Density-matrix conditions for a wheel with 6 spokes in the attractive Hubbard model

The seven sites have one orbital each, and the 12 bonds are 1–2–…–7, 1–6, 1–7, 2–7, 3–7, 4–7 and 5–7. The Hamiltonian is H = −t Σ hᵢⱼ + U Σ nᵢ↑nᵢ↓, where hᵢⱼ = Σσ (c†ᵢσ cⱼσ + h.c.) hops along a bond. Here t = −1 and U = −4, so energies are in units of |t|.

We bound E₀, the lowest energy of this finite lattice model with six electrons and any spin, by minimizing ⟨H⟩ under conditions that every two-electron density matrix obeys. The dual solutions are verified in interval arithmetic.

Bounds are rounded outwards (lower ones down, upper ones up, after a tiny safety margin that can shift even round values). Gaps, gains and their percentages come from the printed numbers, and those marked ≤ are rounded up.

The one-electron levels are −2, −1.646, −1 (twice), 1 (twice) and 3.646, so six free electrons leave an open shell, with two in the two orbitals at −1. The best determinant found gives E₀ ≤ −16.000 and a Lanczos vector of spin 0 over 1225 determinants gives E₀ ≤ −17.095, a correlation energy of 1.095.

Averaged over spin rotations and the 12 permutations of the sites that preserve H, the one- and two-electron density matrices have 86 distinct entries, which fix ⟨H⟩ and are tied by ⟨Σnᵢ⟩ = 6 and ⟨c†c(Σnᵢ − 6)⟩ = 0. Condition D asks for ⟨A†A⟩ ≥ 0 for every combination A of products cc, which gives blocks of 28 singlet and 21 triplet pairs. Alone, it lets all 15 electron pairs take the ground state of two electrons with the one-body terms divided by 5. That energy is at least −4.1363 for a singlet and −0.7292 for a triplet, so E₀ ≥ 15×(−4.1363) = −62.0445. This puts 3.79 electrons in one orbital.

Q does the same for c†c†, and G for c†c less a constant, with 49 charge and 49 spin operators. T1 and T2 ask for ⟨A†A + AA†⟩ ≥ 0 with A made of ccc or of c†cc, in which three-electron terms cancel; T2 has 343 spin-½ and 147 spin-3/2 operators. Symmetry splits the blocks further.

conditions | largest block | seconds | E₀ ≥ | gap/correlation energy
DQ | 11 | 0.07 | −61.562 | 4061%
DG | 15 | 0.1 | −17.393 | 27%
DQG | 15 | 0.1 | −17.393 | 27%
DQG + T1 | 30 | 0.2 | −17.305 | 19%
DQG + T2 terms within a bond | 24 | 0.2 | −17.362 | 24%
DQG + T2 terms on any two sites | 39 | 0.2 | −17.312 | 20%
DQG + T1 + T2 | 93 | 1.2 | −17.160 | 5.9%

The optima found violate the missing conditions by these lowest eigenvalues, for A with a unit vector of coefficients over distinct products of spin orbitals.

optimum | Q (singlet, triplet) | G (charge, spin) | T1 (spin ½, 3/2) | T2 (spin ½, 3/2)
D | −1.2, −1.2 | −2.6, −7.6 | −1.4, −1.4 | −7.6, −7.6
DQ | imposed | −2.0, −2.0 | −0.50, −0.50 | −2.0, −2.0
DG | −0.0053, ≥ 0 | imposed | −0.041, −0.016 | −0.058, −0.039
DQG | imposed | imposed | −0.040, −0.017 | −0.058, −0.039
DQG + T1 | imposed | imposed | imposed | −0.026, −0.016

A most violated T2 operator at the DQG optimum has 0.4%, 44.6% and 55.0% of its weight on one, two and three sites. Of the 0.233 that T1 and T2 gain together, T1 alone brings 38% and T2 within bonds 13%. Taking one block out of DQG lowers its unrounded bound by 43.708 for G's spin block, 0.061 for D's singlets, 0.020 for G's charge block and 0.003 for D's triplets, and by under 0.001 for Q's singlets or Q's triplets. Some of the uncertified optimal moments compare with the symmetry-averaged trial state's as follows.

moment | DQ | DQG | all five | trial state
⟨n₁⟩ | 0.863 | 0.765 | 0.759 | 0.752
⟨n₇⟩ | 0.823 | 1.411 | 1.447 | 1.488
⟨n₁↑n₁↓⟩ | 2.132 | 0.297 | 0.286 | 0.281
⟨n₇↑n₇↓⟩ | 2.004 | 0.592 | 0.598 | 0.612
⟨h₁₂⟩ | −0.195 | −0.691 | −0.697 | −0.696
⟨h₁₇⟩ | −0.202 | −0.626 | −0.619 | −0.623
⟨S₁·S₂⟩ | −0.011 | −0.040 | −0.043 | −0.044
⟨S₁·S₇⟩ | −0.013 | −0.028 | −0.031 | −0.033
natural occupation 2 | 1.000 | 1.746 | 1.710 | 1.703
natural occupation 3 | 1.000 | 1.003 | 1.022 | 1.012
natural occupation 4 | 1.000 | 1.003 | 1.022 | 1.012
natural occupation 5 | 0.761 | 0.160 | 0.158 | 0.158

As the electron number N varies, the first three rungs give these lower bounds.

N | best determinant | trial spin | E₀ ≤ | DQ | DG | DQG | last gap/correlation energy
2 | −5.81395 | 0 | −5.99999 | −6.00001 | −6.00001 | −6.00001 | ≤0.02%
3 | −7.908 | 1/2 | −8.077 | −13.996 | −8.949 | −8.949 | 516%
4 | −10.966 | 0 | −11.795 | −25.899 | −11.887 | −11.887 | 11%
5 | −12.712 | 1/2 | −13.482 | −41.797 | −14.682 | −14.676 | 155%
6 | −16.000 | 0 | −17.095 | −61.562 | −17.393 | −17.393 | 27%
7 | −17.673 | 1/2 | −18.684 | −84.001 | −20.014 | −19.992 | 129%
8 | −21.020 | 0 | −22.027 | −65.204 | −22.449 | −22.356 | 33%